Power iteration with two-sided bounds for the quantum dimer model on a strip of six triangles

The bonds ⟨ij⟩ are 1–2, 1–3, 2–3, 2–4, 3–4, 3–5, 4–5, 4–6, 5–6, 5–7, 6–7, 6–8, 7–8. The states are the coverings of all sites by disjoint bonds. Each way of re-pairing two dimers has amplitude −t, and adds v to the energy of the covering that allows it. Enclose the lowest eigenvalue E₀ for
  (a) t = 3; v = 1
  (b) t = 3; v = −2

Bounds are rounded outwards (lower ones down, upper ones up). Percentages come from the rounded numbers as printed.

(a) No off-diagonal element is positive, so by Perron–Frobenius some ground state is nonnegative and has every symmetry. Up to the site permutation (1 8)(2 7)(3 6)(4 5), the amplitudes (with their weights) are ψ₁ on [1–2 3–4 5–6 7–8] (1), ψ₂ on [1–2 3–4 5–7 6–8] (2), ψ₃ on [1–2 3–5 4–6 7–8] (1), ψ₄ on [1–3 2–4 5–7 6–8] (1). The weight w counts the configurations that share an amplitude. H is symmetric for the squared norm Σ wψ², and ⟨H⟩ = Σ wψ(Hψ)/Σ wψ². On the amplitudes, H acts as
  (Hψ)₁ = 3ψ₁ − 6ψ₂ − 3ψ₃
  (Hψ)₂ = −3ψ₁ + 2ψ₂ − 3ψ₄
  (Hψ)₃ = −3ψ₁ + ψ₃
  (Hψ)₄ = −6ψ₂ + 2ψ₄

For any positive ψ, E₀ lies between the least and the greatest ratio Hψ/ψ (Collatz–Wielandt), taken entry by entry. A well-chosen constant minus H amplifies the ground state. Apply 6 − H repeatedly, removing common factors. Each row gives valid bounds, rounded outwards, with the first entry that sets each, and the best are kept:
ψ | Hψ | least ratio | greatest ratio
(1, 1, 1, 1) | (−6, −4, −2, −4) | −6.0000 (ψ₁) | −2.0000 (ψ₃)
(6, 5, 4, 5) | (−24, −23, −14, −20) | −4.6000 (ψ₂) | −3.5000 (ψ₃)
(60, 53, 38, 50) | (−252, −224, −142, −218) | −4.3600 (ψ₄) | −3.7368 (ψ₃)
(306, 271, 185, 259) | (−1263, −1153, −733, −1108) | −4.2780 (ψ₄) | −3.9621 (ψ₃)
The last ψ has ⟨H⟩ = −1433981/341824 ≤ −4.1950.

Hence −4.2780 ≤ E₀ ≤ −4.1950, a gap of 1.6% of the trial energy's depth below the best unsymmetrized configuration (at 1). Numerically (uncertified) E₀ ≈ −4.1975, so the lower bound has 97% of the slack.

(b) Now
  (Hψ)₁ = −6ψ₁ − 6ψ₂ − 3ψ₃
  (Hψ)₂ = −3ψ₁ − 4ψ₂ − 3ψ₄
  (Hψ)₃ = −3ψ₁ − 2ψ₃
  (Hψ)₄ = −6ψ₂ − 4ψ₄

Apply 1 − H repeatedly:
ψ | Hψ | least ratio | greatest ratio
(1, 1, 1, 1) | (−15, −10, −5, −10) | −15.0000 (ψ₁) | −5.0000 (ψ₃)
(16, 11, 6, 11) | (−180, −125, −60, −110) | −11.3637 (ψ₂) | −10.0000 (ψ₃)
(196, 136, 66, 121) | (−2190, −1495, −720, −1300) | −11.1735 (ψ₁) | −10.7438 (ψ₄)
The last ψ has ⟨H⟩ = (−429240 − 406640 − 47520 − 157300)/(38416 + 36992 + 4356 + 14641) ≤ −11.0237.

Hence −11.1735 ≤ E₀ ≤ −11.0237, a gap of 3.0% of the trial energy's depth below the best unsymmetrized configuration (at −6). Numerically E₀ ≈ −11.0274, so the lower bound has 98% of the slack.